Coupled CH₃ and SiD₃ tops in ethylsilane

In ethylsilane (SMILES CC[SiH3]), top 1 is a CH₃ on C and top 2 a SiD₃ on C. Let φᵢ be top i's angle from the potential's minimum, right-handed about the bond that points out to it. With pᵢ = −i∂/∂φᵢ, yᵢ = 1 − cos 3φᵢ and sᵢ = sin 3φᵢ, the model on the torus is, in cm⁻¹,

H = 5.95p₁² + 2.38p₂² − 1.4p₁p₂ + 468y₁ + 333y₂ + 29y₁y₂ − 27s₁s₂.

The potential was fitted to MP2/def2-TZVP energies of relaxed structures (rms error 5 cm⁻¹), and the kinetic terms come from the moments of inertia; the rounded numbers define H. Each pᵢ is conserved modulo 3. Let E(σ₁,σ₂) be the lowest level with pᵢ ≡ σᵢ, and bound E(0,0), E(1,0), E(0,1), E(1,1) and E(1,−1) well enough to order them. All claims are about this model, not about experiment.

Bounds, including derived ones and the separated tops' levels, are rounded outwards (lower ones down, upper ones up), unless marked ≈. The percentage comes from the printed numbers.

First separate the tops, using −1.4p₁p₂ ≥ −0.7(p₁² + p₂²), 29y₁y₂ ≥ 0 and −27s₁s₂ ≥ −13.5(s₁² + s₂²). Then H ≥ h₁ + h₂, with h₁ = 5.25p₁² + 468y₁ − 13.5s₁² and h₂ = 1.68p₂² + 333y₂ − 13.5s₂². Plane waves with a bounded tail give their two lowest levels from below: h₁ has 99.53 and 293.063 for σ = 0, and 99.53 and 293.061 for σ = ±1; h₂ has 47.37 and 140.564 for σ = 0, and 47.37 and 140.564 for σ = ±1. The sum of the two tops' lowest levels bounds a sector's lowest level. The smaller sum with one top excited, β, bounds its next level.

In every sector the separable bound is 146.9, and β = 240.094.

Against the upper bound E(0,0) ≤ 166.847871 found below, this is 19.9 too low (12% of E(0,0), in 400 ms), whereas the product state closest to the last Ritz vector below gives E(0,0) ≤ 167.15, 0.30 higher. Switching on one coupling at a time (uncertified), −1.4p₁p₂ moves the level by −0.65 and leaves a slack of 15; 29y₁y₂ moves the level by 0.31 and leaves a slack of 0.31; −27s₁s₂ moves the level by −0.069 and leaves a slack of 4.8.

In waves with pᵢ = σᵢ + 3kᵢ, the diagonal is the kinetic energy plus 830, and the elements for a step in (p₁, p₂) are −248.5 for ±(3, 0), −181 for ±(0, 3), 14 for ±(3, 3) and 0.5 for ±(3, −3). Keep |kᵢ| ≤ M. The Ritz vector's mean and variance, evaluated exactly, go into Temple's inequality with β. In the table it first beats the separable bound at M = 3, where it is 168.34 − 1005.8/(240.094 − 168.34) ≈ 154.3 for E(0,0). Differences between sectors are taken before the levels' bounds are rounded.

M | E(0,0) | E(1,0) − E(0,0) | E(0,1) − E(0,0) | E(1,1) − E(1,−1) | time
1 | no bound | no bound | no bound | no bound | 8 ms
2 | [45, 183] | [−150, 139] | [−142, 139] | [−155, 159] | 20 ms
3 | [154, 169] | [−17, 15] | [−16, 15] | [−18, 18] | 30 ms
4 | [165.95, 166.94] | [−1.2, 1.0] | [−1.3, 1.1] | [−1.5, 1.5] | 60 ms
5 | [166.809, 166.851] | [−0.047, 0.042] | [−0.07, 0.05] | [−0.07, 0.07] | 80 ms
6 | [166.8468, 166.8480] | [−0.0011, 0.0012] | [−0.0020, 0.0012] | [−0.0021, 0.0021] | 100 ms
7 | [166.847853, 166.847872] | [0.000075, 0.000112] | [−3.8×10⁻⁵, 2.0×10⁻⁵] | [−4.0×10⁻⁵, 4.0×10⁻⁵] | 200 ms
8 | [166.847870, 166.847871] | [9.366×10⁻⁵, 9.407×10⁻⁵] | [−3.0×10⁻⁷, 3.9×10⁻⁷] | [−4.9×10⁻⁷, 4.9×10⁻⁷] | 200 ms
9 | [166.847870, 166.847871] | [9.3863×10⁻⁵, 9.3867×10⁻⁵] | [1.724×10⁻⁷, 1.778×10⁻⁷] | [−4.0×10⁻⁹, 4.0×10⁻⁹] | 300 ms
10 | [166.847870, 166.847871] | [9.3864×10⁻⁵, 9.3865×10⁻⁵] | [1.7625×10⁻⁷, 1.7629×10⁻⁷] | [−2.5×10⁻¹¹, 2.1×10⁻¹¹] | 400 ms
11 | [166.847870, 166.847871] | [9.3864×10⁻⁵, 9.3865×10⁻⁵] | [1.7627×10⁻⁷, 1.7628×10⁻⁷] | [−1.93×10⁻¹², −1.74×10⁻¹²] | 500 ms
12 | [166.847870, 166.847871] | [9.3864×10⁻⁵, 9.3865×10⁻⁵] | [1.7627×10⁻⁷, 1.7628×10⁻⁷] | [−1.8322×10⁻¹², −1.8315×10⁻¹²] | 700 ms

The sign of E(1,0) − E(0,0) is fixed at M = 7, the sign of E(0,1) − E(0,0) is fixed at M = 9 and the sign of E(1,1) − E(1,−1) is fixed at M = 11. The last row's bounds also put E(1,0) − E(0,1) in [9.3688×10⁻⁵, 9.3689×10⁻⁵] and E(1,1) − E(1,0) in [1.7627×10⁻⁷, 1.7628×10⁻⁷], so the order in ethylsilane is E(0,0) < E(0,1) < E(1,0) < E(1,1) < E(1,−1). The splitting E(1,0) − E(0,0) is 2.8139 to 2.8141 MHz. For independent tops the splittings would add; here the mean of E(1,±1) departs from that by an amount in [−1.87×10⁻¹², −1.86×10⁻¹²]. Alone, and uncertified, −1.4p₁p₂ would make E(1,1) − E(1,−1) equal to −3.4×10⁻¹², and −27s₁s₂ to 5.2×10⁻¹⁶.

Gaps and ratios use the printed bounds unless stated. Intermediate decimals and uncertified values are each rounded from full precision. The conclusions use the row M = 12.